Dicke model of 4 + 50 + 5 qubits with a diamagnetic term

Qubits with Pauli matrices X, Y, Z form groups of N = 4, 50 and 5, and Σₛ sums over group s. They couple to an untruncated mode through q = a + a† and yₛ = ΣₛXᵢ/√Nₛ. In units of a's quantum,
H = a†a + 0.125Σ₁Zᵢ + 0.5Σ₂Zᵢ + 0.75Σ₃Zᵢ + 0.25q² + 0.25qy₁ + 0.6qy₂ + 0.3qy₃.
Enclose the ground energy E over all spin sectors, and ⟨q²⟩.

Bounds are rounded outwards (lower ones down, upper ones up), and product states' energies are rounded up. Gaps come from the printed numbers.

With |A|² = A†A, a†a = |a − a†|²/4 + q²/4 − 1/2, so the commuting coordinates x = (q, y₁, y₂, y₃) have the potential xᵀKx/4, with K = [2, 0.5, 1.2, 0.6; 0.5, 0, 0, 0; 1.2, 0, 0, 0; 0.6, 0, 0, 0]. The qubits' splittings are Δ = 0.25, 1, 1.5. If each group were an oscillator (Holstein–Primakoff), the squared frequencies would be the eigenvalues of diag(1, 0.25, 1, 1.5)(K + diag(0, 0.25, 1, 1.5)), so z⁴ − 5.3125z³ + 7.035625z² − 0.94z − 0.095625 = 0 and z ≈ −0.0667, 0.231, 1.93, 3.22. A negative root means that ⟨X⟩ = 0 is unstable at large N, so there is no estimate. A product state with ⟨X⟩ = 0.906, 0.342, 0.358, and each mode in its best Gaussian state, gives E ≤ −29.297. Ritz's method on 2730 permutation-symmetric states about it gives E ≤ −29.461, a gain of C ≈ 0.164.

From below, subtract |A|²/4 for one operator A on each mode and each qubit, as if the ground state were a Gaussian in x.
For a: A = (a − a†) + 1.266q + 0.557y₁ + 0.609y₂ + 0.241y₃. Its commutator leaves (1.266 − 1)/2 = 0.133.
For a qubit of group 1: A = −icY + 0.765(X − y₁/√4) + (0.122q + 0.334y₁ − 0.092y₂ − 0.024y₃)/√4. Its own X has the weight 0.765 + (0.334 − 0.765)/4 = 0.65725, so c = 0.25/0.65725 ≈ 0.38037 makes the commutator supply 0.125Z. In the sum over the group, Σ(X − y/√N)² = N − y² and its cross terms cancel, so the group costs 4(c² + 0.765²)/4 ≤ 0.73.
For a qubit of group 2: A = −icY + 1.035(X − y₂/√50) + (0.557q − 0.384y₁ + 0.827y₂ − 0.063y₃)/√50. Its own X has the weight 1.035 + (0.827 − 1.035)/50 = 1.03084, so c = 1/1.03084 ≈ 0.97008, and the cost is 50(c² + 1.035²)/4 ≤ 25.154.
For a qubit of group 3: A = −icY + 1.272(X − y₃/√5) + (0.267q − 0.121y₁ − 0.077y₂ + 1.246y₃)/√5. Its own X has the weight 1.272 + (1.246 − 1.272)/5 = 1.2668, so c = 1.5/1.2668 ≈ 1.1841, and the cost is 5(c² + 1.272²)/4 ≤ 3.776.
Let W's rows be the linear forms in x that end each A. What is left of K is
K + diag(0, 0.765², 1.035², 1.272²) − WᵀW = [0.000822, 0.000285, 0.00015, 0.000231; 0.000285, 0.001323, −0.000234, 0.000353; 0.00015, −0.000234, 0.002022, −0.000934; 0.000231, 0.000353, −0.000934, 0.002842].
That is positive semidefinite, with the nonzero pivots 8.2e-4, 0.0012, 0.0019, 0.0023, so E ≥ 0.133 − 0.73 − 25.154 − 3.776 = −29.527.

With more digits, and with parts of W left out:
restriction | lower bound | gap/C | time
no x in the mode's A (adiabatic) | −30.005 | 3.3 | 20 ms
W diagonal | −30.930 | 9.0 | 10 ms
no q in the qubits' A | −29.628 | 1.0 | 10 ms
no y in the mode's A | −29.954 | 3.0 | 10 ms
no restriction | −29.522 | 0.37 | 10 ms

Re-optimized squares give H + 0.05q² ≥ −29.328 and H − 0.05q² ≥ −29.888. Subtracting E ≤ −29.461 and dividing shows 2.66 ≤ ⟨q²⟩ ≤ 8.54 in the ground state, where a's vacuum has 1.

With one thing changed, and C taken afresh in each row:
change | product state's ⟨X⟩ | its energy | oscillator estimate | E | gap/C
mode–qubit couplings × 0.25 | 0, 0, 0 | −29.0428932 | −29.0527348 | [−29.0527296, −29.0527284] | 1.2e-4
× 0.5 | 0, 0, 0 | −29.042893 | −29.085542 | [−29.085401, −29.085380] | 4.9e-4
× 0.75 | 0, 0, 0 | −29.04289 | −29.15989 | [−29.15757, −29.15714] | 0.0038
× 1.5 | 0.996, 0.879, 0.889 | −39.651 | unstable | [−39.802, −39.698] | 2.2
× 2 | 0.999, 0.963, 0.966 | −62.294 | unstable | [−62.390, −62.312] | 4.3
each N × 4 | 0.906, 0.342, 0.358 | −117.809 | unstable | [−118.029, −117.969] | 0.38
each N × 20 | 0.906, 0.342, 0.358 | −589.877 | unstable | [−590.095, −590.036] | 0.37